Frustrating spins 1/2 on a polyhedron of 10 triangles and 4 quadrilaterals

All 11 sites have spin s = 1/2. H = Σ J Sᵢ·Sⱼ over 23 bonds:
J = 1 on 1–2, 1–4, 1–5, 2–11, 3–8, 3–11, 4–8, 5–6, 6–7, 6–10, 7–8, 8–9, 9–11, 10–11
J = x on 2–3, 2–5, 3–4, 4–5, 5–7, 5–10, 7–9, 8–11, 9–10
As x rises from 0, bound the first point x* at which the ground state's total spin changes.

Bounds are rounded outwards (lower ones down, upper ones up), and the intercepts and slopes of the states' lines are rounded up. Percentages come from the printed bounds.

Write H = A + xB. For x ≤ 0, Lieb–Mattis applies to the sublattices {1,6,8,11} and {2,3,4,5,7,9,10}, of spins 4×1/2 = 2 and 7×1/2 = 7/2, so S = 3/2. Let E be the lowest energy with S = 3/2, and F that of the other 5 sectors. Certified diagonalization (<0.1 s) gives, at x = 0:
S | multiplets | energy ≥ | slope ⟨B⟩ ≤
1/2 | 132 | −4.516 | 0.866
3/2 | 165 | −5.258 | 1.929
5/2 | 110 | −3.869 | 1.886
7/2 | 44 | −1.832 | 2.100
9/2 | 10 | 0.619 | 2.210
The one sector left out has energy ≥ 3.499.

Split B into solvable pieces, with S(…) summing spins:
  S₅·S(2,4,7,10) ≥ −(1/2)×(2 + 1) = −1.5
  S₃·S(2,4) ≥ −(1/2)×(1 + 1) = −1; likewise S₉·S(7,10)
  S₈·S₁₁ ≥ −(1/2)×(1/2 + 1) = −0.75
So B ≥ −1.5 − 2×1 − 0.75 = −4.25. By Weyl, F ≥ −4.516 − 4.25x while E's state at x = 0 gives E ≤ −5.257 + 1.929x, so x* ≥ 0.741/6.179 ≥ 0.119.

E and F are concave, so they lie above their chords and below their states' lines ⟨A⟩ + x⟨B⟩. The spin holds while one of E's lines is under F's chords, and has changed once one of F's lines is under E's chords. A coarse scan first finds the spin changed at x = 0.5, so start there.
x = 0.5: E ≥ −4.348 with line −5.175 + 1.657x, and F ≥ −4.573 (S = 1/2) with line −4.247 − 0.648x.
  −5.175 + 1.657x minus F's chord is −0.659 at 0 and 0.2265 at 0.5, so x* ≥ 0.5×0.659/0.8855 ≥ 0.372.
  −4.247 − 0.648x minus E's chord is 1.011 at 0 and −0.223 at 0.5, so x* ≤ 0.5×1.011/1.234 ≤ 0.410.
x = 0.4: E ≥ −4.518 with line −5.215 + 1.745x, and F ≥ −4.513 (S = 1/2) with line −4.3 − 0.531x.
  [0, 0.4] is safe: at worst, at 0.4, −4.517 < −4.513.
  −5.215 + 1.745x minus F's chord is −0.004 at 0.4 and 0.2305 at 0.5, so x* ≥ 0.4 + 0.1×0.004/0.2345 ≥ 0.4017.
  −4.3 − 0.531x minus E's chord is 0.0056 at 0.4 and −0.2175 at 0.5, so x* ≤ 0.4 + 0.1×0.0056/0.2231 ≤ 0.4026.

So 0.4017 ≤ x* ≤ 0.4026. The width is 0.22% of the lower end, and Weyl's bound reached 30% of that end. To first order in x, S = 1/2 would cross at (−4.516 + 5.258)/(1.929 − 0.866) ≈ 0.698. Classical spins start to cant near 0.333. Further diagonalization finds a ground state with S = 1/2 at x = 0.404, 0.5, 1, 1.5, 2, 3, 5 and 10.